H₈⁷⁺ as a square antiprism: a lower bound from the local energy, built term by term

An electron moves around these fixed nuclei, with positions (x, y, z) in bohr:
  1: charge 1 at (0.85, 0, 0.5)
  2: charge 1 at (0, 0.85, 0.5)
  3: charge 1 at (−0.85, 0, 0.5)
  4: charge 1 at (0, −0.85, 0.5)
  5: charge 1 at (0.6, 0.6, −0.5)
  6: charge 1 at (−0.6, 0.6, −0.5)
  7: charge 1 at (−0.6, −0.6, −0.5)
  8: charge 1 at (0.6, −0.6, −0.5)
E is the ground-state energy. In atomic units, without the constant repulsion between the nuclei, H = −∇²/2 + V, where V is the sum over the nuclei of −(charge)/(distance from the nucleus). Write Δ for ∇².
A variational calculation with many Gaussians gives E ≈ −6.3462 (computed). The task is to prove a lower bound without a basis set.

Terms that are alike share a coefficient, and are written as sums:
  Σ is over all the nuclei
  Σ_K is over the pairs (1, 2), (1, 4), (2, 3), (3, 4), (5, 6), (5, 8), (6, 7) and (7, 8), 1.2 apart
  Σ_L is over the pairs (1, 5), (1, 8), (2, 5), (2, 6), (3, 6), (3, 7), (4, 7) and (4, 8), 1.2 apart
  Σ_M is over the pairs (1, 3), (2, 4), (5, 7) and (6, 8), 1.7 apart
  Σ_T is over the triples (1, 2, 5), (1, 4, 8), (2, 3, 6), (3, 4, 7), (5, 6, 2), (5, 8, 1), (6, 7, 3) and (7, 8, 4)
  Σ_U is over the triples (1, 2, 3), (1, 4, 3), (2, 1, 4), (2, 3, 4), (5, 6, 7), (5, 8, 7), (6, 5, 8) and (6, 7, 8)
Inside a sum, a, b and d are the electron's distances from the first, second and third nucleus. So |∇a| = 1 and Δa = 2/a, and c = ∇a·∇b is the cosine of the angle between the directions to the two nuclei. Also r² = x² + y² + z².

The local energy of φ = exp(−S) is
  W = Hφ/φ = V + ΔS/2 − |∇S|²/2.
For any state ψ, integration by parts gives ⟨ψ|H − W|ψ⟩ = ∫|∇ψ − ψ∇φ/φ|²/2 ≥ 0, so E ≥ inf W (Barta's inequality). Here S must be finite inside the region. It may have cusps, but no kink across a surface, which would add a delta function to W. W is concave in the coefficients of S, so optimizing them is a convex problem with one constraint for each configuration, and only a few constraints are active. Adding a multiple of f to S changes W at the rate Δf/2 − ∇S·∇f. It can raise the best bound by at most its coefficient times the sum of these rates, weighted by the active constraints' Lagrange multipliers. Limits are for ε → 0⁺. Where W diverges, the constraint is that its leading coefficient is not negative, and the rates are those of that coefficient. The rates use the printed coefficients. Multipliers and optimized values are only computed. The multipliers add up to 1, apart from those where W diverges, and negligible ones are left out. “Proved” means that W ≥ the bound was verified for all configurations by interval arithmetic on boxes, with 1/r as a coordinate far away, and with each pole bounded through its coefficient. Proved bounds are rounded down, and the gaps and their percentages come from the bounds and E as printed.

Start with S = α Σ(a), a product of orbitals on all the nuclei. W's poles at the nuclei must not be negative, so α ≥ 1. But far away all the ∇a are parallel, so |∇S|² tends to at least 64, and the best bound is only −32. S needs each cusp only near its own nucleus.

Each new term comes from a scan of simple ones, with additive constants sized from the variational calculation. Every candidate in turn is added, with all the coefficients roughly optimized, and one is picked by how close its bound comes to the computed E, with a penalty for a long formula. The other candidates shown are sampled afterwards, favouring those that gain, but leaving out any that beat it or nearly tie. Pairs of the candidates shown are tried too, though some may be skipped. A pair is kept only if it looks clearly better than those tried that include the term picked and have no tiny coefficient. The search also tries dropping a term that it added earlier. These tries are reported only when they are adopted.

Round 1. About 90 candidates are tried for a term βf, including these:
  f = ln(Σ(exp(−2a))), for which, with m for the sum, ∇m = Σ((−2 exp(−2a))∇a), Δm = Σ((4 − 4/a) exp(−2a)) and Δf = Δm/m − |∇m|²/m².
  f = Σ(√(0.5 + a²)), Δf = Σ(3/√(0.5 + a²) − a²/((0.5 + a²)√(0.5 + a²))).
  f = Σ_L(1/(a² + b²)), Δf = Σ_L(−12/(a² + b²)² + 8a²/(a² + b²)³ + 8b²/(a² + b²)³ + 16abc/(a² + b²)³).
  f = Σ_M(1/(2 + ab)), Δf = Σ_M(−2a/(b(2 + ab)²) − 2b/(a(2 + ab)²) − 2c/(2 + ab)² + 2a²/(2 + ab)³ + 2b²/(2 + ab)³ + 4abc/(2 + ab)³).
  f = Σ_K(ln(a² + b²)), Δf = Σ_K(12/(a² + b²) − 4a²/(a² + b²)² − 4b²/(a² + b²)² − 8abc/(a² + b²)²).
  f = Σ(ln(0.3 + a)), Δf = Σ(2/(a(0.3 + a)) − 1/(0.3 + a)²).
  f = Σ_M(ln(a + b)), Δf = Σ_M(2/(a(a + b)) + 2/(b(a + b)) − 2(1 + c)/(a + b)²).
With all the coefficients optimized again:
  f | best β | bound
  ln(Σ(exp(−2a))) | −0.59 | −6.51
  Σ(√(0.5 + a²)) | −1.5 | −6.97
  Σ_L(1/(a² + b²)) | no gain (meaning under about 1% of what is left to gain)
  Σ_M(1/(2 + ab)) | −3.3 | −6.95
  Σ_K(ln(a² + b²)) | no gain
  Σ(ln(0.3 + a)) | 0.72 | −7.10
  Σ_M(ln(a + b)) | 2.9 | −12.37
Keep ln(Σ(exp(−2a))), so that S = α Σ(a) + β ln(Σ(exp(−2a))).
With β = −0.59 and α = 0.2, E ≥ −6.513 is proved, which leaves a gap of 0.17 to the computed E.
At the optimum, the active constraints are:
  (1) (0.88, 0, −0.18), 0.68 from nucleus 1: multiplier 0.94
  (2) (0.69, 0.69, −0.56), 0.14 from nucleus 5: multiplier 0.06

Round 2. About 80 candidates are tried for a term γf, including these:
  f = Σ_M(ab/(a + b)), Δf = Σ_M(2a/(b(a + b)) + 2b/(a(a + b)) + 2c/(a + b) − 2a(2 + c)/(a + b)² − 2b(2 + c)/(a + b)² + 4ab(1 + c)/(a + b)³).
  f = Σ_K(ln(a + b)), Δf = Σ_K(2/(a(a + b)) + 2/(b(a + b)) − 2(1 + c)/(a + b)²).
  f = Σ_K(1/(a² + b²)), Δf = Σ_K(−12/(a² + b²)² + 8a²/(a² + b²)³ + 8b²/(a² + b²)³ + 16abc/(a² + b²)³).
  f = Σ_U(1/(a + b + d)).
With all the coefficients optimized again:
  f | rates at (1), (2) | weighted sum | best γ | bound
  Σ_M(ab/(a + b)) | 0.40, 1.8 | 0.48 | 0.048 | −6.491
  Σ_K(ln(a + b)) | −0.92, −1.8 | −0.97 | −0.088 | −6.452
  Σ_K(1/(a² + b²)) | 1.1, 5.4 | 1.4 | 0.0066 | −6.506
  Σ_U(1/(a + b + d)) | 0.68, 1.0 | 0.70 | 0.075 | −6.471
Keep Σ_K(ln(a + b)), so that S = α Σ(a) + β ln(Σ(exp(−2a))) + γ Σ_K(ln(a + b)).
With γ = −0.09, β = −0.64 and α = 0.27, E ≥ −6.456 is proved, which leaves a gap of 0.11.
At the optimum, the active constraints are:
  (1) (0.75, 0, −0.47), 0.62 from nuclei 5 and 8: multiplier 0.945
  (2) (1.4, 0, −0.3), 0.97 from nucleus 1: multiplier 0.05
  (3) (1.4, 0.6, 0), 0.94 from nucleus 5: multiplier 0.005
  (4) (0.6 + ε, 0.6, −0.5), on nucleus 5: εW → α − 1.38β + 1.67γ − 1 (to three digits), multiplier 0.25

Round 3. About 70 candidates are tried for a term δf, including these:
  f = ln(Σ(1/(0.5 + a))), for which, with m for the sum, ∇m = Σ((−1/(0.5 + a)²)∇a), Δm = Σ(2/(0.5 + a)³ − 2/(a(0.5 + a)²)) and Δf = Δm/m − |∇m|²/m².
  f = ln(Σ(1/(0.5 + a)²)), for which, with m for the sum, ∇m = Σ((−2/(0.5 + a)³)∇a), Δm = Σ(6/(0.5 + a)⁴ − 4/(a(0.5 + a)³)) and Δf = Δm/m − |∇m|²/m².
  f = Σ_K(1/(a + b)), Δf = Σ_K(−2/(a(a + b)²) − 2/(b(a + b)²) + 4(1 + c)/(a + b)³).
  f = ln(Σ(a)), for which, with m for the sum, ∇m = Σ((1)∇a), Δm = Σ(2/a) and Δf = Δm/m − |∇m|²/m².
  f = Σ_U(ln(a² + b² + d²)).
With all the coefficients optimized again:
  f | rates at (1), (2), (3), (4) | weighted sum | best δ | bound
  ln(Σ(1/(0.5 + a))) | 0.077, 0.78, 0.85, −0.71 | −0.061 | −0.061 | −6.450
  ln(Σ(1/(0.5 + a)²)) | 0.41, 1.7, 1.9, −2.7 | −0.19 | −0.015 | −6.451
  Σ_K(1/(a + b)) | −0.27, 3.0, 3.0, −1.4 | −0.44 | −0.056 | −6.436
  ln(Σ(a)) | −0.075, −0.92, −0.98, 0.098 | −0.097 | −0.16 | −6.437
  Σ_U(ln(a² + b² + d²)) | −1.6, −14, −15, 0 | −2.3 | −0.0050 | −6.441
Keep Σ_K(1/(a + b)), so that S = α Σ(a) + β ln(Σ(exp(−2a))) + γ Σ_K(ln(a + b)) + δ Σ_K(1/(a + b)).
With δ = −0.06, γ = −0.14, β = −0.624 and α = 0.291, E ≥ −6.437 is proved, which leaves a gap of 0.091.
At the optimum, the active constraints are:
  (1) (0.82, 0, −0.32), 0.66 from nuclei 5 and 8: multiplier 0.92
  (2) (3.5, 3.5, −0.6), 4.1 from nucleus 5: multiplier 0.03
  (3) (0.64, 0.64, −0.54), 0.069 from nucleus 5: multiplier 0.03
  (4) (0, 0, −0.3), 0.87 from nuclei 5, 6, 7 and 8: multiplier 0.02

Round 4. About 70 candidates are tried for a term ηf, including these:
  f = Σ_K((a − b)⁴), Δf = Σ_K(8(a − b)³/a − 8(a − b)³/b + 24(1 − c)(a − b)²).
  f = Σ_K((a − b)²), Δf = Σ_K(12 − 4a/b − 4b/a − 4c).
  f = Σ_L((a − b)²), Δf = Σ_L(12 − 4a/b − 4b/a − 4c).
  f = Σ_L((a − b)²/(a + b)²), Δf = Σ_L(4(a − b)/(a(a + b)²) − 4(a − b)/(b(a + b)²) + 4(1 − c)/(a + b)² − 4(a − b)²/(a(a + b)³) − 4(a − b)²/(b(a + b)³) + 12(1 + c)(a − b)²/(a + b)⁴).
  f = Σ_K(ab/(a + b)), Δf = Σ_K(2a/(b(a + b)) + 2b/(a(a + b)) + 2c/(a + b) − 2a(2 + c)/(a + b)² − 2b(2 + c)/(a + b)² + 4ab(1 + c)/(a + b)³).
  f = Σ_L((a − b)⁴), Δf = Σ_L(8(a − b)³/a − 8(a − b)³/b + 24(1 − c)(a − b)²).
  f = Σ_U(ln(a² + b² + d²)).
With all the coefficients optimized again:
  f | rates at (1), (2), (3), (4) | weighted sum | best η | bound
  Σ_K((a − b)⁴) | −0.97, −0.62, −150, 0 | −5.4 | −0.0043 | −6.424
  Σ_K((a − b)²) | −1.9, −0.32, −59, 12 | −3.3 | −0.0023 | −6.432
  Σ_L((a − b)²) | 3.3, 0.23, −59, 7.0 | 1.4 | 0.0011 | −6.435
  Σ_L((a − b)²/(a + b)²) | 2.0, 0.028, −52, 1.7 | 0.31 | no gain
  Σ_K(ab/(a + b)) | 0.090, −12, 17, 2.0 | 0.27 | 0.0096 | −6.434
  Σ_L((a − b)⁴) | 1.6, 0.34, −150, 4.9 | −2.9 | −0.0036 | −6.430
  Σ_U(ln(a² + b² + d²)) | −2.3, −10, −11, 19 | −2.4 | −0.0019 | −6.433
Keep Σ_K((a − b)⁴), so that S = α Σ(a) + β ln(Σ(exp(−2a))) + γ Σ_K(ln(a + b)) + δ Σ_K(1/(a + b)) + η Σ_K((a − b)⁴).
With η = −0.005, δ = −0.06, γ = −0.14, β = −0.59 and α = 0.299, E ≥ −6.427 is proved, which leaves a gap of 0.081.
At the optimum, the active constraints are:
  (1) (0.7, 0, −0.3), 0.64 from nuclei 5 and 8: multiplier 0.6
  (2) (0.73, 0.73, −0.7), 0.27 from nucleus 5: multiplier 0.19
  (3) (0.68, 0, −0.45), 0.61 from nuclei 5 and 8: multiplier 0.19
  (4) (5.7, 0, 2.1), 5.1 from nucleus 1: multiplier 0.02

Round 5. About 60 candidates are tried for a term ζf, including these:
  f = Σ_K(1/(a² + b²)).
  f = 1/Σ(a), for which, with m for the sum, ∇m = Σ((1)∇a), Δm = Σ(2/a) and Δf = 2|∇m|²/m³ − Δm/m².
  f = Σ_T(ln(a + b + d)).
  f = Σ_M((a − b)²/(a + b)²), Δf = Σ_M(4(a − b)/(a(a + b)²) − 4(a − b)/(b(a + b)²) + 4(1 − c)/(a + b)² − 4(a − b)²/(a(a + b)³) − 4(a − b)²/(b(a + b)³) + 12(1 + c)(a − b)²/(a + b)⁴).
  f = Σ_M((a − b)²), Δf = Σ_M(12 − 4a/b − 4b/a − 4c).
With all the coefficients optimized again:
  f | rates at (1), (2), (3), (4) | weighted sum | best ζ | bound
  Σ_K(1/(a² + b²)) | −5.0, 5.4, −7.7, 0.12 | −3.4 | −0.015 | −6.401
  1/Σ(a) | −0.011, 0.087, 0.0020, 0.011 | 0.011 | 0.75 | −6.419
  Σ_T(ln(a + b + d)) | 2.17, −7.23, 0.991, −4.28 | 0.031 | no gain
  Σ_M((a − b)²/(a + b)²) | −0.13, 0.064, −0.047, 0.037 | −0.074 | no gain
  Σ_M((a − b)²) | −0.66, −7.0, 0.15, −0.15 | −1.7 | −0.0024 | −6.420
Keep Σ_K(1/(a² + b²)), so that S = α Σ(a) + β ln(Σ(exp(−2a))) + γ Σ_K(ln(a + b)) + δ Σ_K(1/(a + b)) + η Σ_K((a − b)⁴) + ζ Σ_K(1/(a² + b²)).
With ζ = −0.015, η = −0.007, δ = 0.07, γ = −0.06, β = −0.604 and α = 0.2695, E ≥ −6.403 is proved, which leaves a gap of 0.057.

In all, S = 0.2695 Σ(a) − 0.604 ln(Σ(exp(−2a))) − 0.06 Σ_K(ln(a + b)) + 0.07 Σ_K(1/(a + b)) − 0.007 Σ_K((a − b)⁴) − 0.015 Σ_K(1/(a² + b²))
gives E ≥ −6.403. The gap is 0.90% of the binding energy, −E.